The hyperfine ground state of a manganese ion with 9 nuclei

A spin 5/2, S₁, has H = Σ A S₁·I (model values, MHz) with 1 × ⁵⁵Mn (I = 5/2, A = 20), 2 × ¹⁹F (I = 1/2, A = 5) and 6 × ³⁵Cl (I = 3/2, A = 4). Bound the lowest energy E₀.

Bounds are rounded outwards (lower ones down, upper ones up), term by term in the sums for δ. Errors come from the printed bounds.

E₀ is at least the sum of the minima of H's parts, and for spins a ≤ b a dot product lies between −a(b+1) and ab. Nucleus by nucleus, E₀ ≥ −20×(5/2)×(5/2 + 1) − 2×5×(1/2)×(5/2 + 1) − 6×4×(3/2)×(5/2 + 1) = −318.5.

Call the groups' total spins S₂ to S₄. A star of bonds has no sign problem, so by Perron–Frobenius the ground state has each at its largest size, K = 5/2 for S₂, 2×1/2 = 1 for S₃ and 6×3/2 = 9 for S₄. Lieb–Mattis gives its total spin, S = |5/2 + 1 + 9 − 5/2| = 10. The collinear state gives E₀ ≤ −(5/2)×(20×5/2 + 5×1 + 4×9) = −227.5, and group by group E₀ ≥ −20×(5/2)×(5/2 + 1) − 5×1×(5/2 + 1) − 4×(5/2)×(9 + 1) = −292.5.

Slice the couplings into nested layers, each with one coupling to a sum of spins S(…):
  15 S₁·S₂ ≥ −15×(5/2)×(5/2 + 1) = −131.25
  S₁·S(2,3) ≥ −1×(5/2)×(7/2 + 1) = −11.25
  4 S₁·S(2,3,4) ≥ −4×(5/2)×(25/2 + 1) = −135
So E₀ ≥ −277.5.

Split S₁ into 5 spins 1/2, and minimize each alone. For spin 1/2 and A > 0 the ground state has every group up and the central spin down, mixed with single flip-flops. Its energy is −ΣAK/2 − δ, where the secular equation reads δ = Σ A²K/(2ΣAK + 2δ − A). Here 2ΣAK = 182 and A²K = 20²×5/2 = 1000, 5²×1 = 25, 4²×9 = 144. The right side falls with δ, so upper and lower bounds alternate, starting from half the largest A:
  δ ≤ 10 gives δ ≥ 1000/182 + 25/197 + 144/198 ≥ 5.494 + 0.126 + 0.727 = 6.347
  δ ≥ 6.347 gives δ ≤ 1000/174.694 + 25/189.694 + 144/190.694 ≤ 5.725 + 0.132 + 0.756 = 6.613
  δ ≤ 6.613 gives δ ≥ 1000/175.226 + 25/190.226 + 144/191.226 ≥ 5.7069 + 0.1314 + 0.753 = 6.5913
  δ ≥ 6.5913 gives δ ≤ 1000/175.1826 + 25/190.1826 + 144/191.1826 ≤ 5.7084 + 0.1315 + 0.7533 = 6.5932
So E₀ ≥ −5×(182/4 + 6.5932) = −260.466.

From above, couple spins of sizes a and b to c (a ⊗ b → c), step by step. In a coupled state Sᵢ acts as gᵢS(X) (projection theorem), with g = 1 at first. Joining X to Y adds the energy G times the product S(X)·S(Y), where G = Σ A gᵢgⱼ over the bonds between them:
  Align S(2,3,4) to 25/2: g = 2/25 for spin 1, 1/5 for spin 5/2 and 18/25 for spin 9.
  S₁ with S(2,3,4), 5/2 ⊗ 25/2 → 10: product (110 − 8.75 − 168.75)/2 = −33.75, G = 20×(1/5) + 5×(2/25) + 4×(18/25) = 7.28, energy −245.7.
So E₀ ≤ −245.7, with S = 10.

Diagonalizing 46 states certifies −256.52 ≤ E₀ ≤ −256.51 MHz. Measured from the upper end, and relative to the 29.01 that it gains below the collinear state, the errors are 214% for nuclei, 124% for groups, 72% for layers, 14% for δ and 37% for the coupled state. At total Sᶻ = 10, ⟨Sᶻ⟩ ≈ −2.142 for S₁, 2.228 for S₂, 0.988 for S₃ and 8.926 for S₄.